A one-dimensional cluster A₄B with contact forces

The real line holds four bosons A of mass 5 and one particle B of mass 2. H = Σpᵢ²/2mᵢ + Σgᵢⱼδ(xᵢ − xⱼ) over ten pairs (ħ = 1), where g(AA) = −2 and g(AB) = −1. Is A₄B stable, and where is the bottom E of its spectrum?

Decimal bounds, including those on the margin of stability, are rounded outwards (lower ones down, upper ones up). Percentages come from the printed bounds.

A pair of reduced mass μ has the cusp exp(−κ|x|), with κ = −μg: κ(AA) = 2 × 5/2 = 5 and κ(AB) = 1 × 10/7 = 10/7. So A₂ is bound at −½ × 5 × 2 = −5 and AB is bound at −½ × 10/7 × 1 = −5/7.

Hall–Post: the internal kinetic energy is the sum of the pairs' relative ones with weights (mᵢ + mⱼ)/22, and each weight divides that pair's energy. That gives E ≥ −6 × 5/(5/11) − 4 × (5/7)/(7/22) = −3674/49 ≥ −74.9796.

Barta: E is at least the least Hψ/ψ of any positive ψ. The product ψ of the ten cusps cancels every δ, and decays in each gap at the rate a = Σκ of the pairs spanning it. With vᵢ = −∂ᵢ ln ψ/mᵢ, the three orderings up to reflection have
ordering | a | v | Hψ/ψ = −Σ½mv² | probability
AAAAB | 115/7, 160/7, 135/7, 40/7 | −23/7, −9/7, 5/7, 19/7, 20/7 | −2645/98 − 405/98 − 125/98 − 1805/98 − 400/49 = −2890/49 | 184/275
AAABA | 115/7, 160/7, 135/7, 115/7 | −23/7, −9/7, 5/7, 10/7, 23/7 | −2645/98 − 405/98 − 125/98 − 100/49 − 2645/98 = −430/7 | 64/275
AABAA | 115/7, 160/7, 160/7, 115/7 | −23/7, −9/7, 0, 9/7, 23/7 | −2645/98 − 405/98 − 405/98 − 2645/98 = −3050/49 | 27/275
The least value, in AABAA, proves E ≥ −3050/49 ≥ −62.2449. The probabilities go as 1/Πa, halved for AABAA with no separate mirror image, and averaging gives E ≤ −4610/77 ≤ −59.8701.

The v need not be a gradient. Squaring ∂ᵢ + mᵢvᵢ proves E ≥ −max Σ½mv² whenever the separation speeds of two neighbours, before and after their exchange, add up to at least −2g: 4 for AA and 2 for AB. The optimum rounds to this, with v reversed and negated in mirror images.
ordering | v | Σ½mv²
AAAAB | −3.3, −1.3, 0.7, 2.7, 3 | 59.9
AAABA | −3.27, −1.27, 0.73, 1.5, 3.2 | 59.94675
AABAA | −3.23, −1.23, 0, 1.23, 3.23 | 59.729
In AAAAB, for instance, AA has 2 × 2 = 4 and AB has 0.3 + 1.7 = 2 with AAABA. Hence E ≥ −59.94675.

For an upper bound, let the rate in a gap depend freely on the two groups that it separates: a = 16.4 for A–A₃B, 6 for B–A₄, 22.8 for A₂–A₂B and 19.4 for AB–A₃.
ordering | probability | v | Σ½mv² | contacts Σga
AAAAB | 0.6572 | −3.28, −1.28, 0.68, 2.68, 3 | 59.10 | −32.8 − 45.6 − 38.8 − 6 = −123.2
AAABA | 0.2405 | −3.28, −1.28, 0.68, 1.5, 3.28 | 61.29 | −32.8 − 45.6 − 19.4 − 16.4 = −114.2
AABAA | 0.1023 | −3.28, −1.28, 0, 1.28, 3.28 | 61.98 | −32.8 − 22.8 − 22.8 − 32.8 = −111.2
The unrounded entries give E ≤ −59.8830, and sums of 3, 8 and 24 such functions, with identical particles told apart and then symmetrized, give −59.8854, −59.8866 and −59.8871 (4.2 s).

Against E ≤ −59.8871, relative gaps are 25% for Hall–Post, 3.9% for Barta and 0.011% for the unrounded v, whose bound is −59.8937 (9 ms). Uncertified, the optimum's multipliers (and the trial state) give probability 0.652 (0.657) to AAAAB, 0.244 (0.241) to AAABA and 0.104 (0.102) to AABAA, while ⟨δ⟩ is 8.56 (8.56) for AA and 4.28 (4.28) for AB.

The same bound on the fragments gives thresholds of −50 for B + A₄, at least −25.6617 for A + A₃B, −145/7 for AB + A₃ and at least −12.6019 for A₂ + A₂B. So A₄B is stable, by at least 9.8871 and at most 9.8937, against B + A₄.